Density-matrix bounds for CaH₃⁻ along its umbrella motion at Ca, (6e, 7o)

The model geometry is planar D3h, with these bond lengths in Å: each Ca–H 2.13. The three bonds of Ca make equal angles θ with a plane through it, and are tilted rigidly, at fixed azimuths, to θ = 0°, 10°, 15°, 20°, 25°, 30° and 40°. At each point H is the Coulomb Hamiltonian of 6 electrons in the 7 natural orbitals of a ¹A′ CASSCF/def2-SVP solution, with 9 inner orbitals (7 a′, 2 a″) kept full. This finite model is defined by its integrals in double precision, and its lower bounds say nothing about the continuum.

Orbitals at 10° (Cs labels; main atomic weights; outer means beyond the valence shells):
1 (a′): σ(Ca–H); H2/H3 1s 38%, Ca 4s 37%
2 (a′): σ(Ca–H1); H1 1s 56%, H2/H3 1s 33%
3 (a″): σ(Ca–H2, Ca–H3); H2/H3 1s 89%
4 (a′): σ*(Ca–H); Ca 4s 54%, H2/H3 1s 25%
5 (a′): partly outer
6 (a″): partly outer H2/H3 s
7 (a′): outer

E(θ) is H's lowest singlet eigenvalue, in millihartree (mEh) from −678.354 hartree. The correlation energy will mean its depth below the restricted Hartree–Fock solution of H that is reached from Φ, the closed-shell determinant of these orbitals with most weight in that state. How do the lower bounds hold up along this path, and do MP2 or coupled cluster fall below them?

Energy bounds are rounded outwards (lower ones down, upper ones up), and MP2, CCSD and CCSD(T) energies towards E. The bounds' gaps, and the percentages that follow, come from the printed numbers.

⟨H⟩ is linear in the one- and two-electron density matrices (the moments), so its minimum under conditions that every state obeys is a lower bound, here certified in interval arithmetic. The minimizing moments are called the optimum. With annihilators a, occupations n = a†a and their total N, ⟨B†B⟩ ≥ 0 for any linear combination B of monomials aa (D), a†a† (Q) or a†a (G). For aaa (T1) or a†aa (T2), the three-electron terms cancel in ⟨B†B + BB†⟩ ≥ 0. The moments are spin-invariant, and obey the sum rules ⟨X(N − 6)⟩ = ⟨XS_z⟩ = 0 for X = 1 or a†a.

Full CI gives the trial state Ψ (¹A′), which is numerically exact, so the gaps below are the lower bounds' own slack.
θ | natural occupations | weight of Φ | correlation energy | E ≤
0° | 1.98 1.97 1.97 0.04 0.02 0.02 0.00 | 0.96 | 43.8 | −48.070
10° | 1.98 1.97 1.97 0.04 0.02 0.02 0.00 | 0.96 | 44.2 | −44.219
15° | 1.98 1.97 1.97 0.04 0.02 0.02 0.00 | 0.96 | 44.7 | −39.265
20° | 1.98 1.97 1.97 0.04 0.02 0.02 0.00 | 0.96 | 45.4 | −32.040
25° | 1.98 1.97 1.97 0.04 0.02 0.02 0.00 | 0.96 | 46.5 | −22.237
30° | 1.97 1.97 1.97 0.04 0.02 0.02 0.00 | 0.95 | 48.1 | −9.477
40° | 1.97 1.96 1.96 0.05 0.03 0.03 0.00 | 0.94 | 53.4 | 26.615

Lower bounds, with each gap as a share of the correlation energy:
θ | DQ | DQG | DQG+T1 | DQG+T1+T2
0° | −61.95 (32%) | −48.436 (0.84%) | −48.153 (0.19%) | −48.073 (0.0068%)
10° | −58.64 (33%) | −44.666 (1.0%) | −44.319 (0.23%) | −44.222 (0.0068%)
15° | −54.25 (34%) | −39.778 (1.1%) | −39.375 (0.25%) | −39.269 (0.0089%)
20° | −47.86 (35%) | −32.640 (1.3%) | −32.165 (0.28%) | −32.044 (0.0088%)
25° | −39.36 (37%) | −22.965 (1.6%) | −22.386 (0.32%) | −22.242 (0.011%)
30° | −28.59 (40%) | −10.380 (1.9%) | −9.661 (0.38%) | −9.482 (0.010%)
40° | −1.1 (52%) | 25.148 (2.7%) | 26.258 (0.67%) | 26.605 (0.019%)
mean seconds | 0.1 | 0.2 | 0.4 | 2.4

Next is the DQG optimum, uncertified. An eigenvalue is the least value of a condition's mean square over B with coefficients of norm 1 (– if above −10⁻⁵).
θ | DQG gap | largest difference from Ψ's occupations | T1 eigenvalue | T2 eigenvalue | gap closed by T1
0° | 0.366 | 0.0006 | −0.00064 | −0.00094 | 77%
10° | 0.447 | 0.0006 | −0.00094 | −0.0016 | 78%
15° | 0.513 | 0.0007 | −0.0012 | −0.0018 | 79%
20° | 0.600 | 0.0010 | −0.0014 | −0.0020 | 79%
25° | 0.728 | 0.0014 | −0.0016 | −0.0023 | 80%
30° | 0.903 | 0.0020 | −0.0018 | −0.0026 | 80%
40° | 1.467 | 0.0032 | −0.0023 | −0.0034 | 76%

At 10°, Ψ has the leading weights |2220000⟩ 0.961, |1121100⟩ 0.0060, |1211010⟩ 0.0050 (digits are occupations of that point's natural orbitals, in order). The DQG optimum violates T1, for example on orbitals 1 [σ(Ca–H)], 2 [σ(Ca–H1)], 4 [σ*(Ca–H)] and 5 [partly outer]. Take B₁ = a₄↑a₂↑a₁↑ and B₂ = a₅↑a₂↑a₁↑ (braces are anticommutators).
rounded mean of | Ψ | DQG
{B₁†, B₁} = n₁↑n₂↑n₄↑ + (1−n₁↑)(1−n₂↑)(1−n₄↑) = 1 − n₁↑ − n₂↑ − n₄↑ + n₁↑n₂↑ + n₁↑n₄↑ + n₂↑n₄↑ | 0.00641 | 0.00679
{B₂†, B₂} = n₁↑n₂↑n₅↑ + (1−n₁↑)(1−n₂↑)(1−n₅↑) | 0.00190 | 0.00141
{B₁†, B₂} = [n₁↑n₂↑ − (1−n₁↑)(1−n₂↑)]a†₄↑a₅↑ = −(1 − n₁↑ − n₂↑)a†₄↑a₅↑ | 0.00348 | 0.00344
In the last column the cross term's size exceeds the Cauchy–Schwarz limit √(0.00679×0.00141) = 0.00309. For B = B₁ − 2B₂, ⟨B†B + BB†⟩ = 0.00679 + 4×0.00141 − 4×0.00344 = −0.00133, against 0.00009 in Ψ. Alone, this 2×2 block gives E ≥ −44.663, closing 0.7% of the gap.

That optimum also violates T2, for example on orbitals 4 [σ*(Ca–H)], 5 [partly outer] and 7 [outer]. Take B₁ = a†₄↓a₇↓a₅↑ and B₂ = a†₇↑a₅↑a₄↑.
rounded mean of | Ψ | DQG
{B₁†, B₁} = (1−n₄↓)n₅↑n₇↓ + n₄↓(1−n₅↑)(1−n₇↓) = n₄↓ − n₄↓n₅↑ − n₄↓n₇↓ + n₅↑n₇↓ | 0.01311 | 0.01371
{B₂†, B₂} = n₄↑n₅↑(1−n₇↑) + (1−n₄↑)(1−n₅↑)n₇↑ | 0.00100 | 0.00023
{B₁†, B₂} = −[n₅↑ + (1−n₅↑)]a†₇↑a†₇↓a₄↓a₄↑ = −a†₇↑a†₇↓a₄↓a₄↑ | −0.00213 | −0.00249
In the last column the cross term's size exceeds the Cauchy–Schwarz limit √(0.01371×0.00023) = 0.00178. For B = B₁ + 4B₂, ⟨B†B + BB†⟩ = 0.01371 + 16×0.00023 − 8×0.00249 = −0.00253, against 0.01207 in Ψ. Alone, this 2×2 block gains next to nothing.

At 40°, where the DQG gap is largest in mEh, Ψ has the leading weights |2220000⟩ 0.942, |1211100⟩ 0.0088, |1121010⟩ 0.0072. The DQG optimum violates T2, for example on orbitals 1 [σ(Ca–H)], 2 [σ(Ca–H2, Ca–H3)] and 3 [σ(Ca–H1)]. Take B₁ = a†₃↓a₂↑a₁↑ and B₂ = a†₁↓a₃↑a₂↑.
rounded mean of | Ψ | DQG
{B₁†, B₁} = n₁↑n₂↑(1−n₃↓) + (1−n₁↑)(1−n₂↑)n₃↓ = n₃↓ + n₁↑n₂↑ − n₁↑n₃↓ − n₂↑n₃↓ | 0.0114 | 0.0136
{B₂†, B₂} = (1−n₁↓)n₂↑n₃↑ + n₁↓(1−n₂↑)(1−n₃↑) | 0.0051 | 0.0025
{B₁†, B₂} = [n₂↑ + (1−n₂↑)]a†₁↑a†₁↓a₃↓a₃↑ = a†₁↑a†₁↓a₃↓a₃↑ | 0.0067 | 0.0076
In the last column the cross term's size exceeds the Cauchy–Schwarz limit √(0.0136×0.0025) = 0.0058. For B = B₁ − 2B₂, ⟨B†B + BB†⟩ = 0.0136 + 4×0.0025 − 4×0.0076 = −0.0068, against 0.0050 in Ψ. Alone, this 2×2 block gives E ≥ 25.158, closing 0.7% of the gap.

That optimum also violates T1, for example on orbitals 2 [σ(Ca–H2, Ca–H3)], 3 [σ(Ca–H1)] and 7 [outer]. For B = a₇↓a₃↑a₂↑, {B†, B} = n₂↑n₃↑n₇↓ + (1−n₂↑)(1−n₃↑)(1−n₇↓) = 1 − n₂↑ − n₃↑ − n₇↓ + n₂↑n₃↑ + n₂↑n₇↓ + n₃↑n₇↓ has the mean 0.0010 in Ψ, but −0.0010 in that optimum. Alone, this inequality gives E ≥ 25.156, closing 0.5% of the gap.

MP2, CCSD (iterated from the CISD amplitudes) and CCSD(T) are floating-point values for the same H, on the restricted Hartree–Fock solution that Φ relaxes to.
θ | HOMO–LUMO gap (hartree) | MP2 | CCSD | CCSD(T)
0° | 0.70 | −32.7 | −48.015 | −48.055
10° | 0.70 | −28.7 | −44.161 | −44.203
15° | 0.69 | −23.5 | −39.203 | −39.248
20° | 0.68 | −15.9 | −31.972 | −32.022
25° | 0.67 | −5.6 | −22.161 | −22.217
30° | 0.65 | 7.9 | −9.391 | −9.455
40° | 0.56 | 46.6 | 26.718 | 26.632
All the values shown lie above the upper bounds, and so above E.

One point's lower bound and another's upper bound enclose E(40°) − E(0°), which the trial energies put at 74.685.
conditions | at least | at most | width over that
DQG | 25.148 − (−48.070) = 73.218 | 26.615 − (−48.436) = 75.051 | 2.5%
DQG+T1 | 26.258 − (−48.070) = 74.328 | 26.615 − (−48.153) = 74.768 | 0.59%
DQG+T1+T2 | 26.605 − (−48.070) = 74.675 | 26.615 − (−48.073) = 74.688 | 0.017%
DQG proves that 0° is the lowest of these points in this orbital space, whereas DQ cannot rule out 10° or 15°.